Which excitation classes a density-matrix bound needs: sulfur dioxide (SO₂), (12e, 9o)

The model geometry is C2v, with these bond lengths in Å: each S–O 1.45. Angle: O1–S–O2 119°. H is the Coulomb Hamiltonian of 12 electrons in the 9 natural orbitals of a ¹A₁ CASSCF/cc-pVTZ solution, with 10 inner orbitals (6 a₁, 1 b₁, 3 b₂) kept full. This finite model is defined by its integrals in double precision, and its lower bounds say nothing about the continuum.

Orbitals (C2v labels; main atomic weights):
1 (b₂): σ(S–O); O 2p 74%, S 3p 24%
2 (a₁): in-plane π(S–O); O 2p 69%, S 3p 19%
3 (b₁): π(S–O); O 2p 50%, S 3p 48%
4 (a₁): in-plane π*(S–O); O 2p 69%, S 3p 18%
5 (b₂): nonbonding; O 2p 92%
6 (a₂): nonbonding π; O 2p 97%
7 (b₁): π*(S–O); S 3p 49%, O 2p 48%
8 (a₁): σ*(S–O); S 3p 36%, O 2p 30%, non-valence 10%
9 (b₂): σ*(S–O); S 3p 57%, O 2p 22%, non-valence 10%

The determinant Φ with occupations |222222000⟩ lies at −547.2719 hartree. E is H's lowest singlet eigenvalue, in millihartree (mEh) from there, and −E will be called the correlation energy. If operators are sorted by whether each index is filled or empty in Φ, which classes tighten the lower bound?

Energy bounds are rounded outwards (lower ones down, upper ones up). The gaps and percentages that follow come from the printed numbers.

⟨H⟩ is linear in the one- and two-electron density matrices (the moments), so its minimum under conditions that every state obeys is a lower bound, here certified in interval arithmetic. The minimizing moments are called the optimum. With annihilators a, occupations n = a†a and their total N, ⟨B†B⟩ ≥ 0 for any linear combination B of monomials aa (D), a†a† (Q) or a†a (G). For aaa (T1) or a†aa (T2), the three-electron terms cancel in ⟨B†B + BB†⟩ ≥ 0. The moments are spin-invariant, and obey the sum rules ⟨X(N − 12)⟩ = ⟨XS_z⟩ = 0 for X = 1 or a†a.

Full CI (666 ¹A₁ functions) gives a state Ψ with the leading weights |222222000⟩ 0.918, |222220200⟩ 0.019, |222211110⟩ 0.015, |222121101⟩ 0.0092, |222112011⟩ 0.0051, |220222200⟩ 0.0050 and occupations 1.989, 1.987, 1.977, 1.976, 1.968, 1.930, 0.093, 0.046, 0.033. Ψ proves E ≤ −142.887 and is numerically exact, so a lower bound's gap to that is its own slack. DQG gives E ≥ −154.72 in 0.2 s, a gap of 11.833 mEh, or 8.3% of the correlation energy.

Write o for an annihilator on the filled orbitals 1, 2, 3, 4, 5 and 6, and v for one on the empty 7, 8 and 9. The column Φ has ⟨B†B⟩, or ⟨B†B + BB†⟩, in Φ for a monomial B on distinct spin orbitals. Moments are uncertified. Barring one class of monomials from the B of DQG gives:
class | monomials | Φ | E ≥ without it | factor on the gap
oo (D) | C(12,2) = 66 | 1 | −156.20 | ×1.13
ov (D) | 12×6 = 72 | 0 | −154.75 | ×1.00
vv (D) | C(6,2) = 15 | 0 | −156.20 | ×1.13
o†o† (Q) | C(12,2) = 66 | 0 | −176.9 | ×2.87
o†v† (Q) | 12×6 = 72 | 0 | −165.4 | ×1.90
v†v† (Q) | C(6,2) = 15 | 1 | −172.8 | ×2.53
o†o (G) | 12×12 = 144 | 0 | −323.3 | ×15.2
o†v (G) | 12×6 = 72 | 0 | −809 | ×56.3
v†o (G) | 6×12 = 72 | 1 | −622 | ×40.5
v†v (G) | 6×6 = 36 | 0 | −175.1 | ×2.72

Without o†o†, the optimum violates Q, for example on orbitals 3 [π(S–O)], 6 [nonbonding π] and 7 [π*(S–O)]. Take B₁ = a†₇↑a†₇↓, B₂ = a†₆↑a†₆↓ and B₃ = a†₃↑a†₃↓.
rounded mean of | Ψ | optimum
B₁†B₁ = (1−n₇↑)(1−n₇↓) = 1 − n₇↑ − n₇↓ + n₇↑n₇↓ | 0.936 | 0.909
B₂†B₂ = (1−n₆↑)(1−n₆↓) = 1 − n₆↑ − n₆↓ + n₆↑n₆↓ | 0.021 | 0.016
B₃†B₃ = (1−n₃↑)(1−n₃↓) = 1 − n₃↑ − n₃↓ + n₃↑n₃↓ | 0.006 | 0.004
B₁†B₂ = a₇↓a₇↑a†₆↑a†₆↓ = a†₆↑a†₆↓a₇↓a₇↑ | −0.137 | −0.174
B₁†B₃ = a₇↓a₇↑a†₃↑a†₃↓ = a†₃↑a†₃↓a₇↓a₇↑ | −0.070 | −0.116
B₂†B₃ = a₆↓a₆↑a†₃↑a†₃↓ = a†₃↑a†₃↓a₆↓a₆↑ | 0.010 | −0.023
For B = B₁ + 2B₂ + 2B₃, the last column gives ⟨B†B⟩ = 0.909 + 4×0.016 + 4×0.004 − 4×0.174 − 4×0.116 − 8×0.023 = −0.355, against 0.296 in Ψ.

Without o†v, the optimum violates G, for example on orbitals 4 [in-plane π*(S–O)], 5 [nonbonding], 6 [nonbonding π], 7 [π*(S–O)] and 8, 9 [σ*(S–O)]. Take B₁ = a†₇↓a₆↓, B₂ = a†₅↓a₈↓ and B₃ = a†₄↑a₉↑.
rounded mean of | Ψ | optimum
B₁†B₁ = n₆↓(1−n₇↓) = n₆↓ − n₆↓n₇↓ | 0.953 | 0.760
B₂†B₂ = (1−n₅↓)n₈↓ = n₈↓ − n₅↓n₈↓ | 0.016 | 0.158
B₃†B₃ = (1−n₄↑)n₉↑ = n₉↑ − n₄↑n₉↑ | 0.011 | 0.154
B₁†B₂ = a†₆↓a₇↓a†₅↓a₈↓ = −a†₅↓a†₆↓a₈↓a₇↓ | 0.054 | 0.363
B₁†B₃ = a†₆↓a₇↓a†₄↑a₉↑ = −a†₄↑a†₆↓a₉↑a₇↓ | 0.052 | 0.361
B₂†B₃ = a†₈↓a₅↓a†₄↑a₉↑ = −a†₄↑a†₈↓a₉↑a₅↓ | 0.010 | −0.013
For B = B₁ − B₂ − B₃, the last column gives ⟨B†B⟩ = 0.760 + 0.158 + 0.154 − 2×0.363 − 2×0.361 − 2×0.013 = −0.402, against 0.788 in Ψ.

Now add one three-index class to DQG. An eigenvalue is the least value of a condition's mean square over B with coefficients of norm 1, here at the DQG optimum (– if above −10⁻⁵).
class | monomials | Φ | eigenvalue | E ≥ | gap closed
ooo (T1) | C(12,3) = 220 | 1 | – | −154.72 | 0%
oov (T1) | C(12,2)×6 = 396 | 0 | −0.00093 | −154.66 | 0.5%
ovv (T1) | 12×C(6,2) = 180 | 0 | −0.00073 | −154.71 | 0.1%
vvv (T1) | C(6,3) = 20 | 1 | – | −154.72 | 0%
o†oo (T2) | 12×C(12,2) = 792 | 0 | −0.0017 | −154.49 | 1.9%
o†ov (T2) | 12×12×6 = 864 | 0 | −0.0044 | −152.68 | 17%
o†vv (T2) | 12×C(6,2) = 180 | 1 | – | −154.72 | 0%
v†oo (T2) | 6×C(12,2) = 396 | 1 | – | −154.72 | 0%
v†ov (T2) | 6×12×6 = 432 | 0 | −0.0024 | −154.62 | 0.8%
v†vv (T2) | 6×C(6,2) = 90 | 0 | – | −154.72 | 0%

Within o†ov, the DQG optimum violates T2, for example on orbitals 1 [σ(S–O)], 3 [π(S–O)] and 9 [σ*(S–O)]. Take B₁ = a†₃↓a₉↓a₁↑ and B₂ = a†₃↑a₉↑a₁↑ (braces are anticommutators).
rounded mean of | Ψ | DQG
{B₁†, B₁} = n₁↑(1−n₃↓)n₉↓ + (1−n₁↑)n₃↓(1−n₉↓) = n₃↓ − n₁↑n₃↓ + n₁↑n₉↓ − n₃↓n₉↓ | 0.0035 | 0.0018
{B₂†, B₂} = n₁↑(1−n₃↑)n₉↑ + (1−n₁↑)n₃↑(1−n₉↑) | 0.0007 | 0.0005
{B₁†, B₂} = −[n₁↑ + (1−n₁↑)]a†₃↑a†₉↓a₉↑a₃↓ = −a†₃↑a†₉↓a₉↑a₃↓ | −0.0005 | −0.0017
In the last column the cross term's size exceeds the Cauchy–Schwarz limit √(0.0018×0.0005) = 0.0009. For B = B₁ + B₂, ⟨B†B + BB†⟩ = 0.0018 + 0.0005 − 2×0.0017 = −0.0011, against 0.0032 in Ψ. Alone, this 2×2 block gives E ≥ −154.70, closing 0.2% of the gap.

Two classes in the same B also bring their cross terms. The best six of the 21 pairs within T1 or T2:
pair | their separate shares | E ≥ | gap closed
o†ov with v†vv | 17% and 0% | −150.66 | 34%
o†oo with v†ov | 1.9% and 0.8% | −151.47 | 27%
o†oo with o†ov | 1.9% and 17% | −151.51 | 27%
o†ov with v†oo | 17% and 0% | −151.53 | 27%
o†ov with v†ov | 17% and 0.8% | −152.08 | 22%
o†ov with o†vv | 17% and 0% | −152.67 | 17%

Across o†ov and v†vv, the DQG optimum violates T2, for example on orbitals 2 [in-plane π(S–O)], 3 [π(S–O)], 4 [in-plane π*(S–O)], 5 [nonbonding], 7 [π*(S–O)] and 8, 9 [σ*(S–O)]. Take B₁ = a†₅↓a₇↑a₄↑, B₂ = a†₂↓a₉↑a₃↑ and B₃ = a†₈↓a₉↑a₇↑, with {B₁†, B₂} = 0.
rounded mean of | Ψ | DQG
{B₁†, B₁} = n₄↑(1−n₅↓)n₇↑ + (1−n₄↑)n₅↓(1−n₇↑) = n₅↓ − n₄↑n₅↓ + n₄↑n₇↑ − n₅↓n₇↑ | 0.0120 | 0.0122
{B₂†, B₂} = (1−n₂↓)n₃↑n₉↑ + n₂↓(1−n₃↑)(1−n₉↑) | 0.0091 | 0.0121
{B₃†, B₃} = n₇↑(1−n₈↓)n₉↑ + (1−n₇↑)n₈↓(1−n₉↑) | 0.0158 | 0.0090
{B₁†, B₃} = −[n₇↑ + (1−n₇↑)]a†₄↑a†₈↓a₉↑a₅↓ = −a†₄↑a†₈↓a₉↑a₅↓ | 0.0100 | 0.0109
{B₂†, B₃} = [n₉↑ + (1−n₉↑)]a†₃↑a†₈↓a₇↑a₂↓ = a†₃↑a†₈↓a₇↑a₂↓ | 0.0046 | 0.0051
For B = 2B₁ + B₂ − 2B₃, the last column gives ⟨B†B + BB†⟩ = 4×0.0122 + 0.0121 + 4×0.0090 − 8×0.0109 − 4×0.0051 = −0.0107, against 0.0219 in Ψ. Alone, this 3×3 block gives E ≥ −154.67, closing 0.4% of the gap.

Across o†oo and v†ov, the DQG optimum violates T2, for example on orbitals 1 [σ(S–O)], 2 [in-plane π(S–O)], 4 [in-plane π*(S–O)] and 8, 9 [σ*(S–O)]. Take B₁ = a†₂↑a₄↑a₁↑ and B₂ = a†₈↑a₉↑a₄↑.
rounded mean of | Ψ | DQG
{B₁†, B₁} = n₁↑(1−n₂↑)n₄↑ + (1−n₁↑)n₂↑(1−n₄↑) = n₂↑ − n₁↑n₂↑ + n₁↑n₄↑ − n₂↑n₄↑ | 0.0060 | 0.0085
{B₂†, B₂} = n₄↑(1−n₈↑)n₉↑ + (1−n₄↑)n₈↑(1−n₉↑) | 0.0060 | 0.0017
{B₁†, B₂} = −[n₄↑ + (1−n₄↑)]a†₁↑a†₈↑a₉↑a₂↑ = −a†₁↑a†₈↑a₉↑a₂↑ | 0.0043 | 0.0052
In the last column the cross term's size exceeds the Cauchy–Schwarz limit √(0.0085×0.0017) = 0.0038. For B = B₁ − 2B₂, ⟨B†B + BB†⟩ = 0.0085 + 4×0.0017 − 4×0.0052 = −0.0055, against 0.0128 in Ψ. Alone, this 2×2 block gives E ≥ −154.61, closing 0.9% of the gap.

From the best pair, classes are added according to the eigenvalue that they expose at the last optimum.
added | eigenvalue | spin-adapted operators | E ≥ | gap over −E | DQG gap closed | seconds
o†ov, v†vv | −0.0051 | 360 | −150.66 | 5.4% | 34% | 0.4
o†oo | −0.0018 | 666 | −149.69 | 4.8% | 43% | 1.2
v†oo | −0.0027 | 819 | −145.91 | 2.1% | 74% | 1.8
v†ov | −0.0010 | 981 | −144.615 | 1.2% | 85% | 2.5
o†vv | −0.00062 | 1053 | −143.514 | 0.44% | 95% | 2.8
ooo, oov, ovv, vvv | not calculated | 1377 | −143.514 | 0.44% | 95% | 3.3

With 26% of the operators, o†ov and v†vv bring 36% of what all of T1 and T2 bring.